Frustrating spins 1 and 5/2 on a triangle with a dangling site

Site 1 has spin s = 5/2; sites 2, 3, 4 have spin s = 1. H = Σ J Sᵢ·Sⱼ over 4 bonds:
J = 3 on 3–4
J = 2 on 1–2, 2–3
J = x on 1–3
As x rises from 0, bound the first point x* at which the ground state's total spin changes.

Bounds are rounded outwards (lower ones down, upper ones up), and the intercepts and slopes of the states' lines are rounded up.

Write H = A + xB. For x ≤ 0, Lieb–Mattis applies to the sublattices {1,3} and {2,4}, of spins 5/2 + 1 = 7/2 and 2×1 = 2, so S = 3/2. Let E be the lowest energy with S = 3/2, and F that of the other 5 sectors. Certified diagonalization (<0.1 s) gives, at x = 0:
S | multiplets | energy ≥ | slope ⟨B⟩ ≤
1/2 | 3 | −9.341 | −1.375
3/2 | 6 | −13.969 | 1.710
5/2 | 7 | −11.753 | 1.671
7/2 | 6 | −6.955 | 2.151
9/2 | 3 | 0.429 | 2.303
The one sector left out has energy ≥ 9.999.

Split B into solvable pieces:
  S₁·S₃ ≥ −1×(5/2 + 1) = −3.5
So B ≥ −3.5. By Weyl, F ≥ −11.753 − 3.5x while E's state at x = 0 gives E ≤ −13.968 + 1.71x, so x* ≥ 2.215/5.21 ≥ 0.425.

E and F are concave, so they lie above their chords and below their states' lines ⟨A⟩ + x⟨B⟩. The spin holds while one of E's lines is under F's chords, and has changed once one of F's lines is under E's chords.
x = 4: E ≥ −21.536 with line −8.614 − 3.23x, and F ≥ −18.526 (S = 5/2) with line −5.44 − 3.271x.
  −13.968 + 1.71x minus F's chord is −2.215 at 0 and 11.398 at 4, so x* ≥ 4×2.215/13.613 ≥ 0.65.
x = 2: E ≥ −15.489 with line −10.169 − 2.659x, and F ≥ −12.792 (S = 1/2) with line −8.349 − 2.22x.
  [0, 2] is safe: at worst, where two of E's lines meet at 3.799/4.369, −12.481 < −12.205.
  [2, 4] is safe: at worst, where two of E's lines meet at 1.555/0.571, −17.410 < −14.866.

So S = 3/2 for every x up to 4, and x* is larger, if it exists. Classical spins start to cant near 0.571. Further diagonalization finds a ground state with S = 3/2 at x = 6, 10 and 20.